Sharing out the kinetic energy in He₂H₁₀¹³⁺ as a bicapped pentagonal antiprism

Nuclei 1–5 (charge 1) are at height z = 0.25, 0.425 from the z axis, at azimuths 0°, 72°, …, 288°; nuclei 6–10 (charge 1) are at height z = −0.25, 0.425 from the z axis, at azimuths 36°, 108°, …, 324°; nucleus 11 (charge 2) is at (0,0,0.85); nucleus 12 (charge 2) is at (0,0,−0.85). They are held fixed. An electron in ℝ³, at distances r₁, …, r₁₂ from them, has H = −½Δ − 1/r₁ − … − 1/r₁₀ − 2/r₁₁ − 2/r₁₂ in atomic units. How well do fragments of fewer than 12 nuclei bound its ground energy E from below?

Bounds are rounded outwards (lower ones down, upper ones up). Gaps, and the percentages of them closed, come from the printed bounds.

The point group D₅d makes the sites within {1–10} and {11,12} equivalent. The distances are
site | to 1–10 | to 11,12
1 | 0.4996 (×2), 0.565 (×2), 0.808 (×2), 0.850 (×2), 0.986 | 0.735, 1.18
11 | 0.735 (×5), 1.18 (×5) | 1.7

If H is an average of Hamiltonians with charges on fewer sites, E is at least the average of their ground energies, since H's ground state is a trial state for each of these fragments. If each fragment's weight is shared among its images under D₅d, it's enough to match the total charges 10 on {1–10} and 4 on {11,12}. Single atoms do best with charge 14 each and the weights 5/7 and 2/7, which gives E ≥ −98. For more sites, a search with linear programs picks weights, and charges in steps of 1. Beyond pairs it skips some sets of sites, favouring the most spread out. Pairs are certified in spheroidal coordinates, larger fragments by Birman–Schwinger.

With nearest-neighbour pairs:
−½Δ − 7/r₁ − 7/r₂ (sites 0.4996 apart) ≥ −41.50, weight 3/7
−½Δ − 7/r₁ − 7/r₁₁ (sites 0.735 apart) ≥ −35.11, weight 4/7
The charges add up: (3/7)(14) + (4/7)(7) = 10 on {1–10}; (4/7)(7) = 4 on {11,12}. So E ≥ −(3/7)(41.50) − (4/7)(35.11) ≥ −37.85.

With all pairs:
−½Δ − 7/r₁ − 7/r₈ (sites 0.986 apart) ≥ −31.90, weight 5/7
−½Δ − 7/r₁₁ − 7/r₁₂ (sites 1.7 apart) ≥ −28.63, weight 2/7
The charges add up: (5/7)(14) = 10 on {1–10}; (2/7)(14) = 4 on {11,12}. So E ≥ −(5/7)(31.90) − (2/7)(28.63) ≥ −30.97.

With triples:
−½Δ − 5/r₁ − 5/r₃ − 5/r₁₂ (sites 0.808, 1.18, 1.18 apart) ≥ −24.27, weight 3/4
−½Δ − 5/r₁ − 5/r₈ − 1/r₁₁ (sites 0.986, 0.735, 1.18 apart) ≥ −19.46, weight 1/4
The charges add up: (3/4)(10) + (1/4)(10) = 10 on {1–10}; (3/4)(5) + (1/4)(1) = 4 on {11,12}. So E ≥ −(3/4)(24.27) − (1/4)(19.46) ≥ −23.07.

With quadruples:
−½Δ − 3/r₁ − 3/r₃ − 2/r₉ − 3/r₁₂ (sites 0.808, 0.850, 1.18, 0.850, 1.18, 0.735 apart) ≥ −14.88, weight 2/11
−½Δ − 4/r₁ − 4/r₃ − 3/r₉ − 4/r₁₂ ≥ −22.14, weight 8/11
−½Δ − 3/r₁ − 3/r₈ − 3/r₁₁ − 3/r₁₂ (sites 0.986, 0.735, 1.18, 1.18, 0.735, 1.7 apart) ≥ −15.46, weight 1/11
The charges add up: (2/11)(8) + (8/11)(11) + (1/11)(6) = 10 on {1–10}; (2/11)(3) + (8/11)(4) + (1/11)(6) = 4 on {11,12}. So E ≥ −(2/11)(14.88) − (8/11)(22.14) − (1/11)(15.46) ≥ −20.22.

All 12 nuclei together, with 17 Sturmian shells each, give −18.8995 ≤ E ≤ −18.8971 in 2.9 s. Gaps are measured from −18.8971.
fragments | site sets tried | lower | gap/(−E) | previous gap closed | added time
atoms | 2 | −98 | 419% | – | –
nearest-neighbour pairs | 2 | −37.85 | 100% | 76% | 0.2 s
all pairs | 8 | −30.97 | 64% | 36% | 0.5 s
triples | 4 | −23.07 | 22% | 65% | 12 s
quadruples | 4 | −20.22 | 7.0% | 68% | 20 s

By weight, the chosen pairs are 1.19 apart, against 0.803 over all 66 pairs. Searching again without one pair and its equivalents takes −30.97 to −31.75 for {1,8} and −31.13 for {11,12}. The pair bound lets each fragment choose its own state, with these uncertified moments:
state | ⟨−½Δ⟩ | ⟨1/r⟩ at 1–10 | ⟨1/r⟩ at 11,12
{1,8}, charges 7, 7 | 23.2 | 3.94 | –
{11,12}, charges 7, 7 | 24.5 | – | 3.79
all 12 | 3.8 | 1.79 | 1.21
On average they pay 23.6 of kinetic energy for 54.6 of attraction, where the real state pays 3.8 for 22.7.